Casimir bounds for spins 1/2 on a 13-site fragment of the honeycomb lattice

All 13 sites have spin s = 1/2. H = Σ J Sᵢ·Sⱼ over 12 bonds:
J = 1 on 1–3, 2–3, 2–4, 4–5, 5–6, 5–7, 7–8, 8–9, 8–10, 10–11, 11–12, 12–13
Bound E₀, the lowest of its 8192 energies, by splitting H into solvable pieces.

Bounds are rounded outwards (lower ones down, upper ones up). Gaps, the slack and its shares come from the printed numbers.

If H is a sum of pieces, E₀ is at least the sum of their lowest eigenvalues. S(A) sums the spins on the sites A, so S(A)² = Σ s(s+1) + 2Σ Sᵢ·Sⱼ. Two such spins of sizes a and b, coupled to c (written a ⊗ b → c), have S(A)·S(B) = [c(c+1) − a(a+1) − b(b+1)]/2. Images are under (1 13)(2 11)(3 12)(4 10)(5 8)(6 9).

Minimizing each bond, E₀ ≥ −12×(1/2)×(1/2 + 1) = −9. That would need S₅·S(4,6,7) = −3×0.75 = −2.25, below its minimum −1.25.

A star is a site with some of its neighbours. A linear program shares the couplings among stars:
  S₅·S(4,6,7) ≥ −(1/2)×(3/2 + 1) = −1.25; likewise S₈·S(7,9,10)
  S₃·S(1,2) ≥ −(1/2)×(1 + 1) = −1; likewise S₁₂·S(11,13)
  S₂·S₄ ≥ −(1/2)×(1/2 + 1) = −0.75; likewise S₁₀·S₁₁
So E₀ ≥ −2×1.25 − 2×1 − 2×0.75 = −6.

Any state's mean energy bounds E₀ from above. A collinear state with 3, 4, 6, 7, 9, 10, 12 down satisfies every bond and gives −12×0.25 = −3. In a coupled state Sᵢ acts as gᵢS(A) (projection theorem), with g = 1 at first. Joining A to B adds the energy K times the product S(A)·S(B), where K = Σ J gᵢgⱼ over the bonds between them:
  Align S(6,7) to 1: g = 1/2.
  Align S(9,10) to 1: g = 1/2.
  Align S(11,13) to 1: g = 1/2.
  S₂ with S₄, 1/2 ⊗ 1/2 → 0: product (0 − 0.75 − 0.75)/2 = −0.75, K = 1, energy −0.75.
  S₅ with S(6,7), 1/2 ⊗ 1 → 1/2: product (0.75 − 0.75 − 2)/2 = −1, K = 2×1×(1/2) = 1, energy −1; g scales by (0.75 − 1)/0.75 = −1/3 and 4/3.
  S(11,13) with S₁₂, 1 ⊗ 1/2 → 1/2: product (0.75 − 2 − 0.75)/2 = −1, K = 2×1×(1/2) = 1, energy −1; g scales by (2 − 1)/0.75 = 4/3 and −1/3.
  S₈ with S(11,12,13), 1/2 ⊗ 1/2 → 1: product (2 − 0.75 − 0.75)/2 = 0.25, K = 0, energy 0; g scales by 1/2 and 1/2.
  S₁ with S₃, 1/2 ⊗ 1/2 → 0: product (0 − 0.75 − 0.75)/2 = −0.75, K = 1, energy −0.75.
  S(5,6,7) with S(9,10), 1/2 ⊗ 1 → 3/2: product (3.75 − 0.75 − 2)/2 = 0.5, K = 0, energy 0; g scales by (0.75 + 0.5)/3.75 = 1/3 and 2/3.
  S(5,6,7,9,10) with S(8,11,12,13), 3/2 ⊗ 1 → 1/2: product (0.75 − 3.75 − 2)/2 = −2.5, K = 1×(2/9)×(1/2) + 2×1×(1/3)×(1/2) + 1×(1/3)×(1/3) = 5/9, energy −25/18.
So E₀ ≤ −2×0.75 − 2×1 − 25/18 = −44/9, with S = 1/2 carried by S(5…13).

method | certified E₀ | relative gap to −5.3977
12 bonds | ≥ −9.0000 | 67%
+ 15 stars | ≥ −6.0000 | 11%
+ mixtures of S(A)², S(B)², S(A)·S(B) on pairs, ≤ 6 connected sites, stars or bicliques (<0.1 s) | ≥ −6.0000 | 11%
SDP, ⟨O†O⟩ ≥ 0 for O linear in the spins (42 moments, <0.1 s) | ≥ −9.0001 | 67%
SDP, O quadratic (1137 moments, 0.9 s) | ≥ −5.4105 | 0.24%
collinear | ≤ −3.0000 | 44%
coupled | ≤ −4.8888 | 9.4%
diagonalization (blocks ≤ 572, 0.2 s) | −5.3978 to −5.3977 | 0

Uncertified ⟨Sᵢ·Sⱼ⟩, averaged over images, in the ground state (coupled state in brackets): −0.667 (−0.625) on 1–3, −0.276 (−0.250) on 2–3, −0.610 (−0.514) on 2–4, −0.253 (−0.208) on 4–5, −0.529 (−0.458) on 5–6, −0.364 (−0.389) on 5–7. The last split's slack, −5.3977 + 6 = 0.6023, divides among its pieces by how far their means in that state (from unrounded correlations) exceed their minima:
piece | mean | minimum | share with images
S₂·S₄ | −0.61 | −0.75 | 46%
S₅·S(4,6,7) | −1.146 | −1.25 | 35%
S₃·S(1,2) | −0.942 | −1 | 19%

Diagonalization finds S = 1/2 for the ground state. It puts other total spins, led by 3/2, above −4.9216, so at least 0.4761 higher.